A one-dimensional complex A₄B₂ with contact forces

The real line holds four bosons A of mass 5 and charge −1 and two bosons B of mass 1 and charge 2. H = Σpᵢ²/2mᵢ + Σgᵢⱼδ(xᵢ − xⱼ) over 15 pairs (ħ = 1), with the charges' products g(AA) = 1, g(AB) = −2 and g(BB) = 4. Is A₄B₂ stable, and where is the bottom E of its spectrum?

Decimal bounds are rounded outwards (lower ones down, upper ones up). Percentages come from the printed bounds.

A pair of reduced mass μ has the cusp exp(−κ|x|), with κ = −μg: κ(AA) = −1 × 5/2 = −5/2, κ(AB) = 2 × 5/6 = 5/3 and κ(BB) = −4 × 1/2 = −2. So AB is bound at −½ × 5/3 × 2 = −5/3.

Hall–Post: the internal kinetic energy is the sum of the pairs' relative ones with weights (mᵢ + mⱼ)/22, and each weight divides that pair's energy. Dropping the AA and BB repulsion leaves E ≥ −8 × (5/3)/(3/11) = −440/9 ≥ −48.8889.

Barta: E is at least the least Hψ/ψ of any positive ψ. The product ψ of the 15 cusps cancels every δ, and decays in each gap at the rate a = Σκ of the pairs spanning it. With vᵢ = −∂ᵢ ln ψ/mᵢ, the nine orderings up to reflection have
ordering | a | v | Hψ/ψ = −Σ½mv²
AAAABB | −25/6, −10/3, 5/2, 40/3, 14/3 | 5/6, −1/6, −7/6, −13/6, 26/3, 14/3 | −1177/18
AAABAB | −25/6, −10/3, 5/2, −17/6, 14/3 | 5/6, −1/6, −7/6, 16/3, −3/2, 14/3 | −647/18
AAABBA | −25/6, −10/3, 5/2, −17/6, −25/6 | 5/6, −1/6, −7/6, 16/3, 4/3, −5/6 | −397/18
AABAAB | −25/6, −10/3, −16/3, −17/6, 14/3 | 5/6, −1/6, 2, −1/2, −3/2, 14/3 | −377/18
AABABA | −25/6, −10/3, −16/3, −17/6, −25/6 | 5/6, −1/6, 2, −1/2, 4/3, −5/6 | −127/18
AABBAA | −25/6, −10/3, −16/3, −10/3, −25/6 | 5/6, −1/6, 2, −2, 1/6, −5/6 | −137/18
ABAAAB | −25/6, −17/6, −16/3, −17/6, 14/3 | 5/6, −4/3, 1/2, −1/2, −3/2, 14/3 | −367/18
ABAABA | −25/6, −17/6, −16/3, −17/6, −25/6 | 5/6, −4/3, 1/2, −1/2, 4/3, −5/6 | −13/2
BAAAAB | 14/3, −17/6, −16/3, −17/6, 14/3 | −14/3, 3/2, 1/2, −1/2, −3/2, 14/3 | −617/18
The least value, in AAAABB, proves E ≥ −1177/18 ≥ −65.3889. The rate between A₂B and A₂B is −16/3, so ψ is not normalizable and is no trial state.

The v need not be a gradient. Squaring ∂ᵢ + mᵢvᵢ proves E ≥ −max Σ½mv² whenever the separation speeds of two neighbours, before and after their exchange, add up to at least −2g: −2 for AA, 4 for AB and −8 for BB. The optimum rounds to this, with v reversed and negated in mirror images.
ordering | v | Σ½mv²
AAAABB | 0, 0, 0, −1, 4.51, 0.51 | 12.8001
AAABAB | 0, −0.35, −1.35, 2.18, 0.67, 2.99 | 12.831
AAABBA | 0, −0.28, −1.28, 3.35, −0.65, 1.03 | 12.76675
AABAAB | −0.34, −1.34, 0.48, 0.95, −0.05, 3.36 | 12.8005
AABABA | −0.52, −1.52, 0.82, 0.19, 0.9, 1.49 | 12.8337
AABBAA | −0.29, −1.29, 2, −2, 1.29, 0.29 | 12.741
ABAAAB | −1.1, −1.02, 1.16, 0.16, −0.62, 3.11 | 12.77025
ABAABA | −1.43, −1.16, 0.5, −0.5, 1.16, 1.43 | 12.8201
BAAAAB | −3.27, 0.65, 0, 0, −0.65, 3.27 | 12.8054
In ABAAAB, for instance, AB has 0.08 + 3.92 = 4 with BAAAAB, BA has 2.18 + 1.82 = 4 with AABAAB, AA has 2 × (−1) = −2, AA has 2 × (−0.78) = −1.56 and AB has 3.73 + 0.27 = 4 with ABAABA. Hence E ≥ −12.8337.

For an upper bound, let the rate in a gap depend freely on the two groups that it separates: a = 2.2 for A–A₃B₂, 3.5 for B–A₄B, 4.5 for A₂–A₂B₂, 3.2 for AB–A₃B, 9.4 for B₂–A₄, 7 for A₃–AB₂ and 2.9 for A₂B–A₂B.
ordering | probability, rounded to sum to 1 | v | Σ½mv² | contacts Σga
AAAABB | 0.0192 | −0.44, −0.46, −0.5, −0.48, 5.9, 3.5 | 25.74 | 2.2 + 4.5 + 7 − 18.8 + 14 = 8.9
AAABAB | 0.0565 | −0.44, −0.46, −0.5, 3.8, −0.06, 3.5 | 14.99 | 2.2 + 4.5 − 14 − 6.4 − 7 = −20.7
AAABBA | 0.0898 | −0.44, −0.46, −0.5, 3.8, 1, 0.44 | 9.842 | 2.2 + 4.5 − 14 + 12.8 − 4.4 = 1.1
AABAAB | 0.1363 | −0.44, −0.46, 1.6, −0.06, −0.06, 3.5 | 8.436 | 2.2 − 9 − 5.8 + 3.2 − 7 = −16.4
AABABA | 0.2168 | −0.44, −0.46, 1.6, −0.06, 1, 0.44 | 3.286 | 2.2 − 9 − 5.8 − 6.4 − 4.4 = −23.4
AABBAA | 0.0771 | −0.44, −0.46, 1.6, −1.6, 0.46, 0.44 | 4.586 | 2.2 − 9 + 11.6 − 9 + 2.2 = −2
ABAAAB | 0.1917 | −0.44, −1, 0.06, −0.06, −0.06, 3.5 | 7.136 | −4.4 − 6.4 + 2.9 + 3.2 − 7 = −11.7
ABAABA | 0.1524 | −0.44, −1, 0.06, −0.06, 1, 0.44 | 1.986 | −4.4 − 6.4 + 2.9 − 6.4 − 4.4 = −18.7
BAAAAB | 0.0602 | −3.5, 0.06, 0.06, −0.06, −0.06, 3.5 | 12.29 | −7 + 3.2 + 2.9 + 3.2 − 7 = −4.7
The unrounded entries give E ≤ −6.8862, and sums of 3, 8 and 24 such functions, which lack in–out correlation between identical particles, give −7.0500, −7.3732 and −7.5345 (1.3 s).

Against E ≤ −7.5345, relative gaps are 549% for Hall–Post, 768% for Barta and 70% for the unrounded v, whose bound is −12.7980 (30 ms). Dropping the AA repulsion lowers that to −18.237. Dropping the BB repulsion lowers that to −17.720.

The same bound on the fragments gives thresholds of at least −9.2477 for A + A₃B₂, at least −8.1218 for B + A₄B, at least −8.0290 for A₂B + A₂B, at least −7.8560 for AB + A₃B, at least −5.7541 for A₂ + A₂B₂, at least −2.4622 for A₃ + AB₂ and 0 for B₂ + A₄. The upper bound is not below the value for A + A₃B₂, so stability is left open.